Beyond T2 with three-electron density matrices: the trimethine cyanine cation (C₃H₇N₂⁺) with its H1–N1–C1–C2 dihedral at 40°, (6e, 6o)

The model geometry is planar C2v, with these bond lengths in Å: C1–N1, C3–N2 1.31; C1–C2, C2–C3 1.38; N1–H1, N2–H6 1.01; N1–H2, N2–H7 1.01; C1–H3, C3–H5 1.08; C2–H4 1.08. Angles: C3–C2–C1 122°, N1–C1–C2 124°, H3–C1–C2 119°, H1–N1–C1 121°, H2–N1–C1 122°. Dihedrals: C3–C2–C1–N1 180°, H1–N1–C1–C2 0°. From there the two halves turn rigidly about C1–N1, until the dihedral H1–N1–C1–C2 is 40°. H is the Coulomb Hamiltonian of 6 electrons in the 6 natural orbitals of a singlet CASSCF/6-31G solution, with 16 inner orbitals kept full. This finite model is defined by its integrals in double precision, and its lower bounds say nothing about the continuum.

Orbitals (main atomic weights):
1: σ(C1–N1); N1 2p 45%, C1 2p 34%
2: π(C1–N1, C1–C2); C2 2p 39%, C1 2p 36%
3: mixed; N1 2p 64%, C2 2p 21%
4: π*(C1–N1, C1–C2); C1 2p 56%, C2 2p 18%
5: π*(C2–C3, C3–N2); C3 2p 50%, C2 2p 19%, non-valence 17%
6: σ*(C1–N1); C1 2p 34%, N1 2p 27%, C1 2s 21%

The determinant Φ with occupations |222000⟩ lies at −226.2611 hartree. E is H's lowest singlet eigenvalue, in millihartree (mEh) from there, and −E will be called the correlation energy. How much of the gap that the two-electron conditions leave do the four three-electron conditions close, and which of them matter?

Energy bounds are rounded outwards (lower ones down, upper ones up). The gaps and percentages that follow come from the printed numbers.

⟨H⟩ is linear in the one- and two-electron density matrices (the moments), so its minimum under conditions that every state obeys is a lower bound, here certified in interval arithmetic. The minimizing moments are called the optimum. With annihilators a, occupations n = a†a and their total N, ⟨B†B⟩ ≥ 0 for any linear combination B of monomials aa (D), a†a† (Q) or a†a (G). For aaa (T1) or a†aa (T2), the three-electron terms cancel in ⟨B†B + BB†⟩ ≥ 0. The moments are spin-invariant, and obey the sum rules ⟨X(N − 6)⟩ = ⟨XS_z⟩ = 0 for X = 1 or a†a.

Full CI (175 singlet functions) gives a state Ψ with the leading weights |222000⟩ 0.959, |220200⟩ 0.0077, |121101⟩ 0.0052, |202200⟩ 0.0049, |211110⟩ 0.0043, |022002⟩ 0.0042. Ψ proves E ≤ −62.5324 and is numerically exact, so a lower bound's gap to that is its own slack. With two-electron moments alone:
conditions | E ≥ | gap | gap over −E | seconds
DQG | −67.21 | 4.6776 | 7.5% | 0.2
DQG+T1 | −63.197 | 0.6646 | 1.1% | 0.3
DQG+T1+T2 | −62.6598 | 0.1274 | 0.20% | 1.9

T1 and T2 each ask only that a sum of two squares be positive. With three-electron moments as further unknowns, each square can be held positive alone: ⟨B†B⟩ ≥ 0 for B of type aaa (D3) and a†a†a† (Q3), which add up to T1, and a†aa (E3) and a†a†a (F3), which add up to T2. The sum rules, now also with X = a†a†aa, tie the 20 electron triples to the 15 pairs. The unknowns grow from 372 to 3,067, and the new conditions are matrices of these sizes.
operators | size
D3, Q3, spin 1/2 | 70
D3, Q3, spin 3/2 | 20
E3, F3, spin 1/2 | 216
E3, F3, spin 3/2 | 90

Each line below adds some of them to DQG+T1+T2. An eigenvalue is the least value of a condition's mean square over B with coefficients of norm 1, and the last column has those below −10⁻⁵ of the conditions left out, at the optimum found. That optimum is uncertified. Its three-electron moments do not enter ⟨H⟩ and need not be unique, so one violated inequality can sometimes be mended at no cost, even where the whole condition cannot.
added | E ≥ | gap over −E | share of the DQG+T1+T2 gap closed | seconds | eigenvalues
D3 and Q3 | −62.6583 | 0.20% | 1.2% | 33 | E3 −0.00090, F3 −0.00094
E3 | −62.5428 | 0.017% | 92% | 32 | Q3 −0.00008, F3 −0.00014
F3 | −62.5384 | 0.0096% | 95% | 38 | D3 −0.00008, E3 −0.00009
E3 and F3 | −62.5334 | 0.0016% | 99.2% | 44 | –
all four | −62.5333 | 0.0014% | 99.3% | 42 | –

With D3 and Q3, the optimum violates F3, for example on orbitals 2 [π(C1–N1, C1–C2)], 3 [mixed], 4 [π*(C1–N1, C1–C2)] and 5 [π*(C2–C3, C3–N2)]. Take B₁ = a†₂↑a†₄↑a₂↓, B₂ = a†₂↑a†₃↑a₅↓ and B₃ = a†₂↑a†₃↑a₄↓.
rounded mean of | Ψ | optimum
B₁†B₁ = (1−n₂↑)n₂↓(1−n₄↑) = n₂↓ − n₂↑n₂↓ − n₂↓n₄↑ + n₂↑n₂↓n₄↑ | 0.003451 | 0.003457
B₂†B₂ = (1−n₂↑)(1−n₃↑)n₅↓ | 0.000214 | 0.000191
B₃†B₃ = (1−n₂↑)(1−n₃↑)n₄↓ | 0.000187 | 0.000174
B₁†B₂ = (1−n₂↑)a†₂↓a†₃↑a₅↓a₄↑ | 0.000545 | 0.000579
B₁†B₃ = (1−n₂↑)a†₂↓a†₃↑a₄↓a₄↑ | −0.000449 | −0.000540
B₂†B₃ = (1−n₂↑)(1−n₃↑)a†₅↓a₄↓ | 0.000040 | 0.000022
For B = B₁ − 3B₂ + 3B₃, the last column gives ⟨B†B⟩ = 0.003457 + 9×0.000191 + 9×0.000174 − 6×0.000579 − 6×0.000540 − 18×0.000022 = −0.000368, against 0.000376 in Ψ. T2 lets this pass, because the optimum's ⟨BB†⟩ is about 17, which makes up for it. Imposing this 3×3 block alone gains next to nothing.

The optima can be compared with Ψ. In this selection, n with no arrow counts both spins, and S is an orbital's spin.
rounded mean of | Ψ | all four | DQG+T1+T2 | DQG
n₁ | 1.981 | 1.981 | 1.981 | 1.979
n₂ | 1.972 | 1.972 | 1.972 | 1.967
n₃ | 1.962 | 1.962 | 1.962 | 1.959
n₄ | 0.041 | 0.041 | 0.041 | 0.044
n₅ | 0.024 | 0.024 | 0.024 | 0.031
n₆ | 0.019 | 0.019 | 0.019 | 0.020
a†₄↑a†₄↓a₃↓a₃↑ | −0.087 | −0.087 | −0.087 | −0.085
a†₄↑a†₄↓a₂↓a₂↑ | −0.070 | −0.070 | −0.070 | −0.085
a†₆↑a†₆↓a₁↓a₁↑ | −0.066 | −0.066 | −0.067 | −0.068
S₁·S₆ | −0.006 | −0.006 | −0.006 | −0.007
S₂·S₃ | −0.006 | −0.006 | −0.006 | −0.003

So −62.5333 ≤ E ≤ −62.5324. The three-electron conditions divide the gap by about 0.1274/0.0009 = 142, for 22 times the run time.